Proving the ground-state spin of ions of spin 1/2 and 1 joined by a ligand at 90° as the hopping varies

The cluster has five orbitals and seven electrons, with model parameters in eV:
- ion A: orbital d₁ at ε = −1; U = 4
- ligand L: orbitals x and y at ε = −8; U = 4, J = 0.8
- ion B: orbitals d₁ and d₂ at ε = −3.4; U = 4, J = 0.8
Each atom has Σ εᵢnᵢ + U Σ nᵢ↑nᵢ↓, plus Kanamori's (U − 5J/2)nᵢnⱼ − 2J Sᵢ·Sⱼ + J(c†ᵢ↑c†ᵢ↓cⱼ↓cⱼ↑ + h.c.) for each pair of its orbitals. The hopping −t Σσ (c†ᵢσ cⱼσ + h.c.) has t = 0.85 for A(d₁)–L(x), A(d₁)–L(y) and B(d₁)–L(y); t = −0.85 for B(d₁)–L(x).

Let H(λ) be this Hamiltonian with every hopping multiplied by λ. E(S) is the finite model's lowest energy with seven electrons and total spin S. Which spin is lowest at each point of 1.6 ≤ λ ≤ 2.4?

Lower bounds are rounded down, intervals where the spin is proved are rounded inwards, and those that contain a crossing outwards. Percentages come from the printed intervals.

Values on a grid prove nothing in between, but each E is a minimum of functions linear in λ, and so is concave. It therefore lies above the chord through any two lower bounds, between their points, and below the straight line ⟨H(λ)⟩ of any one trial state, whose slope is that state's hopping energy per unit λ. The lower bounds below come from verified Cholesky factorizations (the numbers of multiplets are 40 for S = 1/2 and 10 for S = 3/2; 0.07 s in all), and the lines from the lowest state at each point, rounded upwards.

λ | E(1/2) ≥ | line above E(1/2) | E(3/2) ≥ | line above E(3/2)
1.6 | −24.0038 | −21.1276 − 1.7975λ | −24.0293 | −21.0973 − 1.8323λ
2 | −24.7528 | −20.8755 − 1.9385λ | −24.7928 | −20.8415 − 1.9755λ
2.15 | −25.0467 | −20.791 − 1.9793λ | −25.0923 | −20.7571 − 2.0163λ
2.22 | −25.2254 | −18.5763 − 2.995λ | −25.2340 | −20.7197 − 2.0334λ
2.4 | −25.7693 | −18.4579 − 3.0463λ | −25.6037 | −20.6288 − 2.0728λ

The lines above E(3/2) from λ = 1.6 and 2 meet at λ ≈ 1.78631, at a height of −24.3704. The rival chord, under E(1/2), is at −24.3527 there and clears both ends too, so S = 3/2 on that whole interval. Between λ = 2.22 and 2.4, the chord under E(1/2) minus the line −20.7197 − 2.0334λ above E(3/2) goes from 0.008448 to −0.16944, which gives S = 3/2 from 2.22 up to 2.2285. Between λ = 2.4 and 2.22, the chord under E(3/2) minus the line −18.4579 − 3.0463λ above E(1/2) goes from 0.16532 to −0.013314, which gives S = 1/2 from 2.4 down to 2.234. The points were chosen one at a time, each near the middle of a long stretch that was still open. Using every interval's chords and the lines from its two ends, they decide this much:

point added | proved | share of the range left open
1.6 and 2.4 | S = 3/2 on (1.6, 1.667); S = 1/2 on (2.247, 2.4) | 73%
2 | S = 3/2 on (1.6, 2.07); S = 1/2 on (2.238, 2.4) | 21%
2.15 | S = 3/2 on (1.6, 2.201); S = 1/2 on (2.235, 2.4) | 4.3%
2.22 | S = 3/2 on (1.6, 2.2285); S = 1/2 on (2.2294, 2.4) | 0.11%

The quartet and the doublet cross somewhere in 2.2285 ≤ λ ≤ 2.2294. At λ = 2.22 their lines' slopes are −2.0334 and −2.995, so raising λ favours the doublet.